A particle on a star with four arms with three leads

A particle hops with amplitude −1 along the bonds 1–2, 1–3, 1–4, 1–5, and along semi-infinite chains: one at site 3 and two at site 4. The graph's sites have energies ε, and the chains' sites 0. Is the bottom of the spectrum, E₀, a bound state below the band edge −2?
  (a) ε = (0, 0, 0, 0, 0)
  (b) ε = (0, 0, 1, 1, 1)
  (c) ε = (−1, −1, 1, 1, 0)
  (d) ε = (1, 0, 0, 1, −1)

Bounds are rounded outwards (lower ones down, upper ones up). Percentages come from the rounded numbers as printed.

(a) No hopping is positive, so for any positive ψ, H minus the ratios Hψ/ψ is a sum of squares. The least ratio is therefore a lower bound, even if ψ is not normalizable. Let ψ change by a factor x with each step out along a chain, where the ratio is then −x − 1/x. With x = 4/7 and ψ = (7, 3, 4, 6, 3), Hψ on the graph is
  −3 − 4 − 6 − 3 = −16, −7, −7 − 16/7 = −65/7, −7 − 48/7 = −97/7, −7
The least ratio is −7/3 there and −65/28 outside, so E₀ ≥ −7/3 ≥ −2.3334.

For an upper bound, take x = 4/7 and ψ = (7, 3, 4, 6, 3). A chain at site i has the amplitudes ψᵢx, ψᵢx², …, which add ψᵢ²x²/(1 − x²) to the squared norm and −2ψᵢ²x/(1 − x²) to the energy. Over the chains Σψᵢ² = 88, so ⟨H⟩ = [−2(21 + 28 + 42 + 21) − 88·(56/33)]/[119 + 88·(16/33)] = −224/97 ≤ −2.3092. As that is below −2, the particle binds.

Hence −2.3334 ≤ E₀ ≤ −2.3092, a gap of 7.8% of the trial state's binding energy (2.3092 − 2 = 0.3092). Numerically (uncertified) E₀ ≈ −2.3094, so the lower bound has over 99% of the slack.

(b) With x = 5/6 and ψ = (30, 15, 14, 22, 10), Hψ is
  −15 − 14 − 22 − 10 = −61, −30, 14 − 30 − 35/3 = −83/3, 22 − 30 − 110/3 = −134/3, 10 − 30 = −20
The least ratio is −61/30 there and −61/30 outside, so E₀ ≥ −61/30 ≥ −2.0334.

For an upper bound, take x = 5/6 and ψ = (8, 4, 4, 6, 3). Over the chains Σψᵢ² = 88, so ⟨H⟩ = [−2(32 + 32 + 48 + 24) + 16 + 36 + 9 − 88·(60/11)]/[141 + 88·(25/11)] = −691/341 ≤ −2.0263. As that is below −2, the particle binds.

Hence −2.0334 ≤ E₀ ≤ −2.0263, a gap of 27% of the trial state's binding energy (2.0263 − 2 = 0.0263). Numerically E₀ ≈ −2.02841, so the lower bound has 70% of the slack.

(c) With x = 5/11 and ψ = (25, 15, 8, 9, 10), Hψ is
  −25 − 15 − 8 − 9 − 10 = −67, −15 − 25 = −40, 8 − 25 − 40/11 = −227/11, 9 − 25 − 90/11 = −266/11, −25
The least ratio is −266/99 there and −146/55 outside, so E₀ ≥ −266/99 ≥ −2.6869.

For an upper bound, take x = 1/2 and ψ = (3, 2, 1, 1, 1). Over the chains Σψᵢ² = 3, so ⟨H⟩ = [−2(6 + 3 + 3 + 3) − 9 − 4 + 1 + 1 − 3·(4/3)]/[16 + 3·(1/3)] = −45/17 ≤ −2.6470. As that is below −2, the particle binds.

Hence −2.6869 ≤ E₀ ≤ −2.6470, a gap of 6.2% of the trial state's binding energy (2.647 − 2 = 0.647). Numerically E₀ ≈ −2.6563, so the lower bound has 77% of the slack.

(d) With x = 5/6 and ψ = (30, 15, 25, 22, 29), Hψ is
  30 − 15 − 25 − 22 − 29 = −61, −30, −30 − 125/6 = −305/6, 22 − 30 − 110/3 = −134/3, −29 − 30 = −59
The least ratio is −59/29 there and −61/30 outside, so E₀ ≥ −59/29 ≥ −2.0345.

For an upper bound, take x = 5/6 and ψ = (6, 3, 5, 4, 6). Over the chains Σψᵢ² = 57, so ⟨H⟩ = [−2(18 + 30 + 24 + 36) + 36 + 16 − 36 − 57·(60/11)]/[122 + 57·(25/11)] = −5620/2767 ≤ −2.0310. As that is below −2, the particle binds.

Hence −2.0345 ≤ E₀ ≤ −2.0310, a gap of 11% of the trial state's binding energy (2.031 − 2 = 0.031). Numerically E₀ ≈ −2.03216, so the lower bound has 67% of the slack.